Error bounds on the quadrupole moment Θ_xx of pyrrolide

Pyrrolide, C₄H₄N⁻, is the planar ring N–CH–CH–CH–CH, numbered 1 to 5 in that order. The ring atoms lie on a circle in the yz plane, with z pointing from its centre to N1 and numbers increasing from +z towards +y, and outside bonds are radial. Its bonds, and their symmetric copies, are N1–C2 = 1.35, C2–C3 = 1.41, C3–C4 = 1.42 and C–H = 1.09 Å. Ĥ is the Coulomb Hamiltonian of 6 π electrons (30 more are frozen) in 5 orbitals: π₁² π₂² π₃² of Hartree–Fock (RHF) in cc-pVDZ, and the 2 virtual π combinations closest to the STO-3G space. Its rounded integrals define a finite-basis problem, not the continuum one. Energies are in mEh, with totals counted from E(RHF) = −208.218 Eh. The Fock levels are π₁ −301 (28% on N1), π₂ −90 (36% on N1), π₃ −64 (36% each on C2 and C5), π₄ 567 (36% on N1) and π₅ 576 (36% each on C3 and C4). Percentages are uncertified weights of orbitals on atoms and, below, of vectors in excitations i → a of the RHF determinant (only the largest are listed).

ψ is the lowest of 28 ¹A₁ states (in C₂v), and A is the quadrupole moment Θ_xx, ½Σq(3x² − r²) over all charges q, about the centre of nuclear charge (in ea₀²). Operators are projected on these states. Atomic orbitals are the valence STO-3G functions, projected on the active orbitals and Löwdin-orthogonalized. Enclose ⟨A⟩ in ψ from the means E, a and standard deviations σ, Δ of Ĥ, A in trial states φ: the normalized Møller–Plesset wavefunctions through a given order. A sharp floor under the second level may be used. Bounds are rounded outwards. Widths are taken from the printed bounds; other table entries, intermediate steps and diagnostics use unrounded values.

As an exception, ratios quoted in the text come from the printed numbers. Bounds on sin θ are rounded up, and the worst-case cos θ down.

The one-electron matrix of A has the rounded eigenvalues 0.384, 1.071, 1.18, 1.997, 2.056, and the nuclei and frozen electrons add −4.951. Filling the unrounded ones from either end with 3 pairs gives A₋ = 0.31 ≤ A ≤ A₊ = 5.52. Shell by shell, RHF gives −4.951 (nuclei and frozen electrons) + 2×0.490 (π₁) + 2×1.097 (π₂) + 2×1.071 (π₃) ≈ 0.37. The determinant's Δ² = 2×0.143² (π₁ → π₄) + 2×0.0747² (π₂ → π₄) + … ≈ 0.229², and its σ² = 201² is 15% π₂ π₃ → π₄ π₅, 13% π₂² → π₅² and 12% π₂² → π₄². The second ¹A₁ level (42% π₃ → π₅), rounded down, is β = 303. A verified Cholesky factorization of Ĥ − β plus a rank-one term proves that only ψ lies below it (this step needs the whole matrix, and is not timed below).

Write ψ = φ cos θ + χ sin θ, with χ ⊥ φ. Any admixture of levels above β adds to the spread of φ's energy, so (Temple, Eckart) tan θ ≤ σ/(β − E), which for order 1 is 76.74/(303 + 38.3): at worst, sin θ = 0.2194 and cos θ = 0.9756. If B ⪰ 0 has mean b in φ, Cauchy–Schwarz gives ⟨B⟩ ≥ ⟨ψ|B|φ⟩²/b ≥ (b cos θ − Δ sin θ)²/b for a positive bracket (Weinhold). Here a = 0.408 and Δ = 0.3665. For B = A − 0.31 the bracket is 0.098×0.9756 − 0.3665×0.2194 = 0.015, which adds next to nothing to A₋. For B = 5.52 − A the bracket is 5.112×0.9756 − 0.3665×0.2194 = 4.907, so ⟨A⟩ ≤ 5.52 − 4.907²/5.112 < 0.82.

The same steps for each trial state, with the milliseconds taken to find it, give:
φ | dimension | ms | E | σ | a | Δ | sin θ ≤ | lower | upper
RHF | 1 | <0.1 | 0.0 | 201 | 0.366 | 0.229 | 0.553 | A₋ | 2.15
order 1 | 16 | <0.1 | −38.3 | 76.7 | 0.408 | 0.367 | 0.220 | A₋ | 0.82
order 2 | 28 | <0.1 | −43.8 | 31.5 | 0.442 | 0.453 | 0.0906 | 0.37 | 0.57
order 3 | 28 | <0.1 | −44.6 | 12.9 | 0.458 | 0.491 | 0.0371 | 0.423 | 0.502
order 4 | 28 | <0.1 | −44.8 | 5.19 | 0.464 | 0.506 | 0.0150 | 0.449 | 0.481
order 6 | 28 | 0.1 | −44.8 | 0.763 | 0.4673 | 0.514 | 0.00220 | 0.4650 | 0.4696
order 8 | 28 | 0.1 | −44.8 | 0.104 | 0.46753 | 0.514 | 0.000301 | 0.46722 | 0.46785

The RHF value, 0.36628, is first excluded by order 2, and order 8 proves that correlation in this space raises ⟨A⟩ by 0.10094 to 0.10158 ea₀². The width at order 8 is 0.62% of 0.102, the distance from RHF's 0.366 to the uncertified true 0.468.

Diagonalization (uncertified) gives E₀ = −44.78 and ⟨A⟩ = 0.467502, and locates the slack. For some of the trial states, the table compares the bound on sin θ that an exact E₀ would allow with the true value, and then shows what the error χ is made of and how much it changes ⟨A⟩:
φ | E − E₀ | Eckart's √((E − E₀)/(β − E₀)) | true sin θ | χ | cosine of χ and (A − a)φ | linear term, sin 2θ ⟨χ, Aφ⟩ | ⟨A⟩ − a
order 1 | 6.5 | 0.14 | 0.085 | 91% doubles | 0.68 | 0.042 | 0.059
order 2 | 1.0 | 0.055 | 0.033 | 83% doubles | 0.75 | 0.023 | 0.026
order 3 | 0.16 | 0.022 | 0.013 | 71% doubles | 0.73 | 0.0092 | 0.0096
order 4 | 0.023 | 0.0082 | 0.0047 | 57% doubles | 0.66 | 0.0031 | 0.0032
order 6 | 0.00043 | 0.0012 | 0.00060 | 41% triples | 0.29 | 0.00018 | 0.00018

At order 2, the bound on sin θ is 2.7 times the truth: it allows for an error only 348 above E₀, while the root-mean-square excitation is 945.

With order 8's sin θ ≤ 0.000301, other observables are bounded too:
observable | range | RHF | a | Δ | lower | upper
number of promoted electrons, the total occupation of the orbitals that RHF leaves empty | [0, 4] | 0 | 0.09818 | 0.436 | 0.09791 | 0.09845
π population of C3, the number of electrons in its atomic orbital, averaged over its C₂v images | [0, 2] | 1.1958 | 1.19420 | 0.326 | 1.19400 | 1.19440